Temple and Schur bounds for Fe₄ as a three-armed star

All 4 sites are Fe³⁺ (s = 5/2). H = Σ J Sᵢ·Sⱼ over 3 bonds (model values, cm⁻¹):
J = 11 on 1–2
J = 10 on 1–3, 1–4
Bound E(S), the lowest energy of total spin S, and find the ground state's spin.

Bounds are rounded outwards (lower ones down, upper ones up), and the squared elements w and the terms of Schur's sum are rounded up. Errors and differences come from the printed numbers.

With S(…) summing spins, H is H₀ = 10 S₁·S(2,3,4) plus V = S₁·S₂. If S(2,4) and S(2,3,4) have spins a and b, H₀ has Kambe's levels ε = −5 b(b+1) + 5 S(S+1) − 43.75. Also S₁·S₂ ≥ −(5/2)×(5/2 + 1) = −8.75.

By Weyl, a sector's nth level is at least its nth ε − 8.75; ρ is this bound for n = 2. Its first Kambe state has ⟨H⟩ = η ≥ E, where each bond of V adds J × projection factors × the dot product of the groups it joins. V's squared elements w to other states follow from 6j symbols, and only nonzero ones are listed. Temple gives E ≥ η − Σw/(ρ − η) if η < ρ. The Schur complement gives E ≥ L if L < ρ and Σ w/(ε − 8.75 − L) ≤ η − L.

S = 5, 21 multiplets: (a, b) = (5, 15/2) at ε = −212.5, (4, 13/2) at −137.5, (5, 13/2) at −137.5, (3, 11/2) at −72.5, …
  η = −212.5 + 1×(1/3)×(−85/4) = −2635/12, between −219.5833334 and −219.5833333, and ρ = −146.25.
  To (4, 13/2) at −137.5: w < 2.38096
  To (5, 13/2) at −137.5: w < 0.793651
  Temple: E ≥ −219.5833334 − 3.174611/73.3333333 ≥ −219.6267.
  Schur: L = −219.6266 works, as 2.38096/73.3766 + 0.793651/73.3766 ≤ 0.0324485 + 0.0108162 = 0.0432647 ≤ 0.0432666.

S = 4, 24 multiplets: (a, b) = (4, 13/2) at ε = −187.5, (5, 13/2) at −187.5, (3, 11/2) at −122.5, (4, 11/2) at −122.5, …
  η = −187.5 + 1×(4/13)×(−75/4) = −5025/26, between −193.26924 and −193.26923. The lowest ε is degenerate, so Weyl's E ≥ −196.25 stands.

Diagonalization certifies −219.623943 ≤ E(5) ≤ −219.623942. Errors from that upper end, relative to η − E ≈ −219.5833333 + 219.623942 = 0.0406087, with Schur and Ritz keeping the lowest Kambe states exactly:
  Weyl: ≥ −221.25 (4004%)
  Temple: ≥ −219.6267 (6.8%)
  1 state: ≥ −219.6266 (6.5%), ≤ −219.5833333 (100%)
  3 states: ≥ −219.623945 (<0.01%), ≤ −219.623905 (0.091%)
Second-order perturbation theory, −219.5833333 − 2.38096/75 − 0.793651/75 ≈ −219.6257, is too low by 4.3% of η − E.

For other spins Weyl gives E(3) ≥ −171.25 from (3, 11/2), E(6) ≥ −161.25 from (5, 15/2), E(2) ≥ −146.25 from (2, 9/2), and no less for the rest. So S = 5 is lowest, by between −196.25 + 219.623942 = 23.373942 and −193.26923 + 219.623943 = 26.354713 cm⁻¹.